Ising model on the Shastry–Sutherland lattice, with J₁, J₂, J₅, W and h

The infinite Shastry–Sutherland lattice has sites (1,−2), (−2,−1), (2,1), (−1,2), repeated with periods (6,0) and (0,6), with metric R² = x² + y². Each site has a spin σ = ±1, and H = Σ J σᵢσⱼ + Σ W σᵢσⱼσₖ − Σ h σᵢ, counting each pair once, with couplings labelled by symmetry class. W acts on every image of the right triangle (1,−2), (2,1), (−1,2) (2 per site).

class | R² | example | pairs per site
1 | 8 | (4,−1) to (2,1) | 1/2
2 | 10 | (2,1) to (−1,2) | 2
5 | 34 | (1,−2) to (−4,1) | 2

Bound the ground-state energy per site, E₀, for (J₁, J₂, J₅, W, h) = (5, −1, 1, 1, 1), (6, −1, −1, 1, 2), (12, 3, −4, −1, 3), (10, −2, 4, 2, 25) and (12, −7, 4, 1, 15).

With spatial averages M = ⟨σ⟩, C = ⟨σᵢσⱼ⟩ and T = ⟨σᵢσⱼσₖ⟩, the energy per site is E = (1/2)J₁C₁ + 2J₂C₂ + 2J₅C₅ + 2WT − hM. An inequality that holds in every state of a small cluster can be averaged over all the cluster's symmetry images. That makes it a linear constraint on these moments in any configuration, periodic or not. Below, a, b, c, … are the values on a cluster's sites, in order, and brackets give the classes of their pairs. Each step adds a constraint that the last optimum violates, and minimizes E again. The steps were picked from a wider search, with the final certificate known.

For (5, −1, 1, 1, 1), E = −M + (5/2)C₁ − 2C₂ + 2C₅ + 2T. Term by term, E ≥ −19/2 at the moments (M, C₁, C₂, C₅, T) = (1, −1, 1, −1, −1).
On the pair a (4,−1), b (2,1) [in class 1], L₁ = ⟨(1−a)(1−b)⟩ = 1 − 2M + C₁ ≥ 0. It was −2 at the last optimum; now linear programming gives E ≥ −17/2 at (0, −1, 1, −1, −1).
On the triangle a (2,1), b (−1,2), c (1,4) [bc in class 1; ab, ac in 2], ⟨(b+c−a)²⟩ = 3 + 2C₁ − 4C₂ ≥ 1, as the sum is odd, so L₂ = 1 + C₁ − 2C₂ ≥ 0. It was −2; now E ≥ −13/2 at (0, −1, 0, −1, −1).
On (4,−1), (−1,2), (1,4) [bc in 1; ab, ac in 5], (a+b+c)² ≥ 1 gives L₃ = 1 + C₁ + 2C₅ ≥ 0. It was −2; now E ≥ −9/2 at (1, 1, 1, −1, −1).
On (1,−2), (2,1), (−1,2) [bc in class 2; abc in T], ⟨(1−a)(1−b)(1+c) + (1−a)(1+b)(1−c)⟩ = 2 − 2M − 2C₂ + 2T, so L₄ = 1 − M − C₂ + T ≥ 0. It was −2, but (0, −1, 0, 0, −1) still reaches −9/2.
On the square a (1,−2), b (−2,−1), c (2,1), d (−1,2), add these lines, whose means follow the arrows:
  ab + ac + bd + cd → 4C₂
  2(abc + abd + acd + bcd) → 8T
Over 2⁴ states the least sum is −4, so L₅ = 1 + C₂ + 2T ≥ 0. It was −1; now E ≥ −37/10 at (1/5, −3/5, 1/5, −1/5, −3/5).
The certificate is E + 37/10 = (3/10)L₁ + (6/5)L₂ + L₃ + (2/5)L₄ + (4/5)L₅, in which no term is negative. From above, a search of periodic cells suggests σ = −1 only where 4x + 3y ≡ 1, 2, 7, 10, 14, 17, 22, 23 mod 30 (20-site cell). Per cell 8 of 10, 16 of 40 and 24 of 40 pairs are antiparallel, which matches the optimum, so E₀ = −37/10.
Relative to the ordering energy (a uniformly random configuration’s energy minus this one’s), 37/10, the gap went 157%, 130%, 76%, 22%, 22%, 0, and dropping one constraint reopens it to 8.1% (L₁), 49% (L₂), 49% (L₃), 22% (L₄) or 22% (L₅). For general couplings the multipliers are (2J₁ + 4J₂ − 4J₅ − 2W + 3h)/10 on L₁, (3J₁ − 4J₂ − 6J₅ + 2W − 3h)/10 on L₂, J₅ on L₃, (4J₅ + 2W + 2h − 2J₁ − 4J₂)/5 on L₄ and (J₁ + 2J₂ − 2J₅ + 4W − h)/5 on L₅. Varying W alone, the proof holds for 0 ≤ W ≤ 5/2. Below 0 the structure is beaten by σ = −1 only at (4,−7), (5,−4), (1,−2), (−2,−1), (−10,1), (2,1), (−7,2), (1,4), with periods (6,6), (12,−12) (16-site cell), with moments (0, −1, 0, 0, 1/2).

For (6, −1, −1, 1, 2), E = −2M + 3C₁ − 2C₂ − 2C₅ + 2T. With L₁ to L₅, E ≥ −6 at (0, −1, 0, 1, −1/2).
On the sites of L₃, (b+c−a)² ≥ 1 gives L₆ = 1 + C₁ − 2C₅ ≥ 0. It was −2; now E ≥ −21/5 at (1/5, −3/5, 1/5, 1/5, −3/5).
On a (1,−2), b (−2,−1), c (−4,1), d (2,1), e (−1,2), f (1,4), add:
  −(b + c) → −2M
  2bc + ef → 3C₁
  −(ab + be + ce + df) → −4C₂
  −(ac + bf + cf) → −3C₅
  abd + abe → 2T
Over 2⁶ states the least sum is −4, so L₇ = 4 − 2M + 3C₁ − 4C₂ − 3C₅ + 2T ≥ 0. It was −4/5; now E ≥ −4 at (0, −1, 0, 0, −1/2).
The certificate is E + 4 = (2/5)L₁ + (2/5)L₅ + (1/10)L₆ + (3/5)L₇ + (7/10)(1 + C₁). Take σ = −1 only at (1,−8), (4,−7), (1,−2), (−2,−1), (−10,1), (2,1), (−7,2), (−1,2), with periods (6,6), (12,−12) (16-site cell). Per cell 8 of 8, 16 of 32 and 16 of 32 pairs are antiparallel, which matches the optimum, so E₀ = −4.
Relative to the ordering energy, 4, the gap went 50%, 5.0%, 0, and dropping one constraint reopens it to 20% (L₁), 13% (L₅), 5.0% (L₆) or 5.0% (L₇). For general couplings the multipliers are (4J₂ − 2W + 5h)/10 on L₁, (2J₂ + 4W)/5 on L₅, (6J₂ − 10J₅ − 3W)/10 on L₆, (W − 2J₂)/5 on L₇ and (5J₁ + 2J₂ + 10J₅ − W − 5h)/10 on (1 + C₁). Varying h alone, the proof holds for 6/5 ≤ h ≤ 17/5.

For (12, 3, −4, −1, 3), E = −3M + 6C₁ + 6C₂ − 8C₅ − 2T. With L₁ to L₇, E ≥ −14 at (0, −1, −1, 0, 1).
On the sites of L₂, (a+b+c)² ≥ 1 gives L₈ = 1 + C₁ + 2C₂ ≥ 0. It was −2; now E ≥ −13 at (1, 1, −1, 1, 1).
On (2,1), (−1,2) [in class 2], L₉ = ⟨(1−a)(1−b)⟩ = 1 − 2M + C₂ ≥ 0. It was −2; now E ≥ −10 at (0, 1, −1, 1, 1).
On (4,−1), (2,1), (−1,2) [ab in 1; bc in 2; ac in 5], (b+c−a)² ≥ 1 gives L₁₀ = 1 − C₁ + C₂ − C₅ ≥ 0. It was −2; now E ≥ −39/4 at (1/4, 0, −1/2, 1/2, 1).
On the sites of L₄, ⟨(1−a)(1−b)(1−c) + (1−a)(1+b)(1+c)⟩ = 2 − 2M + 2C₂ − 2T, so L₁₁ = 1 − M + C₂ − T ≥ 0. It was −3/4; now E ≥ −25/3 at (1/3, −1/3, −1/3, 1/3, 1/3).
On a (1,−2), b (−2,−1), c (2,1), d (−1,2), e (1,4), add:
  b − (a + c + d) − 2e → −4M
  2de → 2C₁
  2(cd + ce) → 4C₂
  −2be → −2C₅
  −(abc + abd + acd + bcd) → −4T
Over 2⁵ states the least sum is −4, so L₁₂ = 2 − 2M + C₁ + 2C₂ − C₅ − 2T ≥ 0. It was −2/3; now E ≥ −31/4 at (1/4, 0, −1/2, 1/2, 0).
On a (1,−2), b (4,−1), c (2,1), d (−1,2), e (5,2), f (1,4), add:
  −(a + b + c + e) → −4M
  bc + df → 2C₁
  ab + ac + be + cd + ce + cf → 6C₂
  −(bd + bf) → −2C₅
  −(acd + cef) → −2T
Over 2⁶ states the least sum is −4, so L₁₃ = 2 − 2M + C₁ + 3C₂ − C₅ − T ≥ 0. It was −1/2; now E ≥ −37/5 at (1/5, −3/5, −1/5, 1/5, 1/5).
The certificate is E + 37/5 = (1/10)L₁ + (33/10)L₆ + (6/5)L₈ + (3/5)L₁₂ + (4/5)L₁₃. Take σ = −1 only where 2x − y ≡ 0, 1, 3, 4 mod 10 (20-site cell). Per cell 8 of 10, 24 of 40 and 16 of 40 pairs are antiparallel, which matches the optimum, so E₀ = −37/5.
Relative to the ordering energy, 37/5, the gap went 89%, 76%, 35%, 32%, 13%, 4.7%, 0, and dropping one constraint reopens it to 1.4% (L₁), 82% (L₆), 22% (L₈), 8.1% (L₁₂) or 4.7% (L₁₃). As T = 1/5 + (1/5)L₁ + (1/10)L₆ − (1/10)L₈ − (4/5)L₁₂ + (3/5)L₁₃, any configuration within ε of E₀ has 1/5 − (4/3)ε ≤ T ≤ 1/5 + 2ε.

For (10, −2, 4, 2, 25), E = −25M + 5C₁ − 4C₂ + 8C₅ + 4T. With L₁ to L₁₃, E ≥ −28 at (1, 1, 1, −1, 1).
On (1,−2), (−4,1) [in class 5], L₁₄ = ⟨(1−a)(1−b)⟩ = 1 − 2M + C₅ ≥ 0. It was −2; now E ≥ −46/3 at (1/3, −1/3, 1/3, −1/3, −1/3).
On the sites of L₇, add:
  d − 2(a + e) − 3b − 4(c + f) → −14M
  2(bc + ef) → 4C₁
  2ce + ab + be − (ad + de) − 2df → 0, in class 2
  4cf + 2(ac + bf) → 8C₅
  2af − 2cd → 0, in a further class 6, with R² = 36
  abe + ade → 2T
Over 2⁶ states the least sum is −8, so L₁₅ = 4 − 7M + 2C₁ + 4C₅ + T ≥ 0. It was −2/3; now E ≥ −104/7 at (3/7, −1/7, 3/7, −1/7, −1/7).
On a cluster of 10 sites, optimized weights (not listed), checked on all 2¹⁰ states, give L₁₆ = 22 − 30M + 7C₁ − 14C₂ + 9C₅ + 10T ≥ 0. It was −4/7; now E ≥ −133/9 at (4/9, −1/9, 1/3, −1/9, −2/9).
The certificate is E + 133/9 = (35/12)L₁ + (37/18)L₄ + (163/36)L₁₄ + (5/9)L₁₅ + (5/36)L₁₆. Take σ = −1 only at (10,−7), (1,−2), (−2,−1), (2,1), (8,1), (−1,2), (8,7), (−7,8), (−1,8), (7,10), with periods (18,0), (0,18) (36-site cell). Per cell 10 of 18, 24 of 72 and 40 of 72 pairs are antiparallel, which matches the optimum, so E₀ = −133/9.
Relative to the ordering energy, 133/9, the gap went 89%, 3.8%, 0.54%, 0, and dropping one constraint reopens it to 9.6% (L₁), 2.4% (L₄), 19% (L₁₄), 2.8% (L₁₅) or 0.54% (L₁₆). The simpler choice of σ = −1 only where x − y ≡ 2 mod 3 (4-site cell) has moments (1/2, 0, 0, 0, −1/2), so the certificate's nonzero term is L₁₆ = 2, and it lies (5/36)·2 = 5/18 above the lower bound.

For (12, −7, 4, 1, 15), E = −15M + 6C₁ − 14C₂ + 8C₅ + 2T. With L₁ to L₁₆, E ≥ −16 at (0, 1, 1, −1, 0).
On the sites of L₁₀, (a−b+c)² ≥ 1 gives L₁₇ = 1 − C₁ − C₂ + C₅ ≥ 0. It was −2; now E ≥ −61/4 at (1/4, 0, 1/2, −1/2, −1/4).
On a (4,−1), b (2,1), c (−1,2), d (1,4) [ab, cd in 1; bc, bd in 2; ac, ad in 5], ⟨(a−b+c+d−1)²⟩ = 5 − 4M − 4C₂ + 4C₅ ≥ 1, so L₁₈ = 1 − M − C₂ + C₅ ≥ 0. It was −1/4; now E ≥ −453/31 at (13/31, −5/31, 13/31, −5/31, −3/31).
On a cluster of 11 sites, optimized weights (not listed), checked on all 2¹¹ states, give L₁₉ = 14 − 15M + 4C₁ − 13C₂ + 9C₅ + 5T ≥ 0. It was −10/31; now E ≥ −29/2 at (1/2, 0, 1/2, 0, 0).
The certificate is E + 29/2 = (9/2)L₂ + (1/8)L₄ + (37/8)L₁₄ + (3/8)L₁₉. Take σ = −1 only at (2,1), (5,2), (1,4), (4,5), with periods (12,0), (0,12) (16-site cell). Per cell 4 of 8, 8 of 32 and 16 of 32 pairs are antiparallel, which matches the optimum, so E₀ = −29/2.
Relative to the ordering energy, 29/2, the gap went 10%, 5.2%, 0.78%, 0, and dropping one constraint reopens it to 16% (L₂) or 0.78% (L₁₉). Dropping just L₄ or L₁₄ costs nothing. For general couplings the multipliers are (J₁ + 2J₂ + 2W)/2 on L₁, (h − J₁ − 4J₂ − 4J₅ − 6W)/2 on L₂, (5h − 5J₁ − 10J₂ − 20J₅ − 4W)/8 on L₄, (9h − 9J₁ − 18J₂ − 20J₅ − 36W)/8 on L₁₄ and (J₁ + 2J₂ + 4J₅ + 4W − h)/8 on L₁₉. Varying h alone, the proof holds for 74/5 ≤ h ≤ 18. Above 18 the structure is beaten by σ = +1 everywhere, with moments (1, 1, 1, 1, 1).

The searches whose results were kept took 2 s.